Whole electrons as constraints: P₂⁺ as its bond stretches, (9e, 8o)

The bond length is set to r = 1.98, 4, 5 and 6.3 Å. At each point H is the Coulomb Hamiltonian of 9 electrons in the 8 active orbitals of a ²Ag CASSCF/cc-pVDZ solution, with 10 inner orbitals (3 ag, 1 b₂g, 1 b₃g, 3 b₁u, 1 b₂u, 1 b₃u) kept full. The orbitals are instead those of ²B₂u at 1.98 Å. This finite model is defined by its integrals in double precision, and its lower bounds say nothing about the continuum.

The active orbitals are rotated to diagonalize their Löwdin population on one side of the bond, A (P1), assigned to A if that exceeds ½, and made natural within each side. At 6.3 Å, A has orbitals 1, 2, 3 and 4 of these (D2h labels; each is a mixture of the two symmetries shown):
1 (ag/b₁u): P1 3sσ
2 (b₂g/b₃u): P1 3pπ
3 (b₃g/b₂u): P1 3pπ
4 (ag/b₁u): P1 3pσ
5 (ag/b₁u): P2 3sσ
6 (b₂g/b₃u): P2 3pπ
7 (b₃g/b₂u): P2 3pπ
8 (ag/b₁u): P2 3pσ

E(r) is H's lowest doublet eigenvalue, in millihartree (mEh) from −681.208 hartree, and the stretching energy is E(6.3 Å) − E(1.98 Å). Do the density-matrix lower bounds share out fractions of an electron, and what does it buy to forbid that?

Energy bounds are rounded outwards (lower ones down, upper ones up). The gaps and percentages that follow come from the printed numbers.

⟨H⟩ is linear in the one- and two-electron density matrices (the moments), so its minimum under conditions that every state obeys is a lower bound, here certified in interval arithmetic. The minimizing moments are called the optimum. With annihilators a, occupations n = a†a and their total N, ⟨B†B⟩ ≥ 0 for any linear combination B of monomials aa (D), a†a† (Q) or a†a (G). For aaa (T1) or a†aa (T2), the three-electron terms cancel in ⟨B†B + BB†⟩ ≥ 0. T2′ is ⟨B†B + CC†⟩ ≥ 0, where C is of type a†aa and B adds single annihilators to it. The moments are averaged over the doublet (Ψ's below, too), and obey the sum rules ⟨S²⟩ = 3/4 and ⟨X(N − 9)⟩ = 0 for X = 1 or a†a.

A count K, meaning a sum of occupations with integer coefficients, has integer eigenvalues, so ⟨(K − j)(K − j − 1)⟩ ≥ 0 for every whole j. This cut is linear in the moments. It says that if ⟨K⟩ has the fractional part f, then K's variance is at least f(1 − f), where G only asks for 0.

Full CI gives a numerically exact trial state Ψ, and a stretching energy of 157.5 mEh. Each lower bound below is followed by its gap to the trial energy, as a share of that. N_A counts the active electrons on A, and is listed by its mean and variance (rounded and uncertified). A ! marks a variance that no state could have.
r | E ≤ | N_A in Ψ | E ≥ by DQG | its N_A | E ≥ by DQG+T1+T2′ | its N_A
1.98 Å | 0.27 | 4.500, 0.686 | −49.3 (31%) | 4.500, 0.547 | −3.22 (2.2%) | 4.500, 0.661
4 Å | 143.16 | 4.500, 0.251 | 89.4 (34%) | 4.500, 0.029 ! | 101.3 (27%) | 4.500, 0.025 !
5 Å | 154.689 | 4.500, 0.250 | 89.4 (41%) | 4.500, 0.003 ! | 96.9 (37%) | 4.500, 0.002 !
6.3 Å | 157.770 | 4.500, 0.250 | 85.1 (46%) | 4.500, 0.000 ! | 91.6 (42%) | 4.500, 0.000 !
So at 6.3 Å, DQG and DQG+T1+T2′ share the charge between the sides as no state or mixture of states could.

At 6.3 Å, Ψ has the leading weights |21102111⟩ 0.493, |21112110⟩ 0.493, |01122111⟩ 0.0067, |21110112⟩ 0.0067 (digits are occupations), and the mean occupations 1.99, 1.00, 1.00, 0.51, 1.99, 1.00, 1.00, 0.51. The DQG optimum has 1.97, 0.81, 0.81, 0.92, 1.97, 0.81, 0.81, 0.92. Another doublet lies within 1 mEh of Ψ, so a difference in occupations need not be an error. A search over coefficients 0 and ±1 now adds, at first one at a time, cuts that are violated by over 0.001 (n with no arrow counts both spins). Each line describes the optimum under the cuts above it, only the first few are shown, and a sum marked ≈ was taken before rounding. From DQG, each line's cut is the best of up to six tried, except an opening one for N_A.

From DQG, where E ≥ 85.1:
K = N_A = n₁ + n₂ + n₃ + n₄ has the mean 1.969 + 0.806 + 0.806 + 0.919 ≈ 4.500 and, from its terms' variances and covariances, the variance 0.060 + 0.159 + 0.159 + 0.075 + 2(−0.018 − 0.018 − 0.024 − 0.118 − 0.025 − 0.025) ≈ 0.000, below 0.500×0.500 = 0.250 (in Ψ, 4.500 and 0.250). Imposing ⟨(K − 4)(K − 5)⟩ ≥ 0 gives E ≥ 150.94, with 91% of the gap closed.
K = n₁↑ + n₄ + n₅↑ + n₈ has the mean 3.439 and the variance 0.034, below 0.439×0.561 = 0.246 (in Ψ, 3.014 and 0.014). Imposing ⟨(K − 3)(K − 4)⟩ ≥ 0 gives E ≥ 151.23, with 91% of the gap closed so far.
K = n₁↑ + n₂ + n₃ + n₅↑ + n₈ has the mean 4.500 and the variance 0.075, below 0.500×0.500 = 0.250 (in Ψ, 4.500 and 0.250). Imposing ⟨(K − 4)(K − 5)⟩ ≥ 0 gives E ≥ 151.63, with 92% of the gap closed so far.

From DQG+T1+T2′, where E ≥ 91.6:
K = N_A = n₁ + n₂ + n₃ + n₄ has the mean 4.500 and the variance 0.000, below 0.500×0.500 = 0.250 (in Ψ, 4.500 and 0.250). Imposing ⟨(K − 4)(K − 5)⟩ ≥ 0 gives E ≥ 157.588, with 99.7% of the gap closed.
K = n₂ + n₃ + n₆ + n₇ − n₁↑ − n₄ − n₅↑ − n₈ has the mean 0.864 and the variance 0.023, below 0.864×0.136 = 0.118 (in Ψ, 0.986 and 0.014). Imposing ⟨K(K − 1)⟩ ≥ 0 gains next to nothing.

At 4 Å, the orbitals are 1 [P1 3sσ, ag/b₁u], 2 [P1 3pπ, b₂g/b₃u], 3 [P1 3pπ, b₃g/b₂u], 4 [P1 3pσ, ag/b₁u], 5 [P2 3sσ, ag/b₁u], 6 [P2 3pπ, b₂g/b₃u], 7 [P2 3pπ, b₃g/b₂u] and 8 [P2 3pσ, ag/b₁u], with the first 4 on A. Ψ has the leading weights |21102111⟩ 0.486, |21112110⟩ 0.486, |01122111⟩ 0.0066, |21110112⟩ 0.0066, and the mean occupations 1.98, 1.00, 1.00, 0.52, 1.98, 1.00, 1.00, 0.52. The DQG optimum has 1.96, 0.85, 0.85, 0.83, 1.96, 0.85, 0.85, 0.83.

From DQG, where E ≥ 89.4:
K = N_A = n₁ + n₂ + n₃ + n₄ has the mean 1.963 + 0.853 + 0.853 + 0.832 ≈ 4.500 and, from its terms' variances and covariances, the variance 0.072 + 0.128 + 0.128 + 0.155 + 2(−0.019 − 0.019 − 0.032 − 0.066 − 0.045 − 0.045) ≈ 0.029, below 0.500×0.500 = 0.250 (in Ψ, 4.500 and 0.251). Imposing ⟨(K − 4)(K − 5)⟩ ≥ 0 gives E ≥ 125.33, with 67% of the gap closed.
K = n₁ + n₄ + n₈ has the mean 3.614 and the variance 0.049, below 0.614×0.386 = 0.237 (in Ψ, 3.018 and 0.032). Imposing ⟨(K − 3)(K − 4)⟩ ≥ 0 gives E ≥ 125.79, with 68% of the gap closed so far.
K = n₁↑ + n₂ + n₃ has the mean 2.675 and the variance 0.071, below 0.675×0.325 = 0.219 (in Ψ, 2.991 and 0.013). Imposing ⟨(K − 2)(K − 3)⟩ ≥ 0 gives E ≥ 126.56, with 69% of the gap closed so far.
K = n₅↑ + n₆ + n₇ has the mean 2.669 and the variance 0.072, below 0.669×0.331 = 0.221 (in Ψ, 2.991 and 0.013). Imposing ⟨(K − 2)(K − 3)⟩ ≥ 0 gives E ≥ 127.25, with 70% of the gap closed so far.

From DQG+T1+T2′, where E ≥ 101.3:
K = N_A = n₁ + n₂ + n₃ + n₄ has the mean 4.500 and the variance 0.025, below 0.500×0.500 = 0.250 (in Ψ, 4.500 and 0.251). Imposing ⟨(K − 4)(K − 5)⟩ ≥ 0 gives E ≥ 139.45, with 91% of the gap closed.
K = n₁↑ + n₂ + n₃ has the mean 2.756 and the variance 0.059, below 0.756×0.244 = 0.184 (in Ψ, 2.991 and 0.013). Imposing ⟨(K − 2)(K − 3)⟩ ≥ 0 gives E ≥ 140.11, with 93% of the gap closed so far.

The lower bounds after up to 95 such cuts each (at most 12 a round), with the share of each gap that the cut for N_A alone closes, and that all of them close (– if the search found none violated by over 0.001 at the start, or there was no gap):
r | DQG and cuts | N_A alone | all cuts | DQG+T1+T2′ and cuts | N_A alone | all cuts
1.98 Å | −45.7 (29%) | – | 7.3% | −3.15 (2.2%) | – | 2.0%
4 Å | 128.44 (9.3%) | 67% (E ≥ 125.33) | 73% | 140.95 (1.4%) | 91% (E ≥ 139.45) | 95%
5 Å | 149.59 (3.2%) | 87% (E ≥ 145.97) | 92% | 154.419 (0.17%) | 99.1% (E ≥ 154.158) | 99.5%
6.3 Å | 155.33 (1.5%) | 91% (E ≥ 150.94) | 97% | 157.701 (0.044%) | 99.7% (E ≥ 157.588) | 99.9%

At 6.3 Å, DQG with cuts (16 s, the whole search included) is tighter than DQG+T1+T2′ without (3.3 s). In this orbital space the stretching energy is at least 85.1 − 0.27 = 84.83 mEh by DQG, and at least 157.701 − 0.27 = 157.431 by DQG+T1+T2′ and cuts.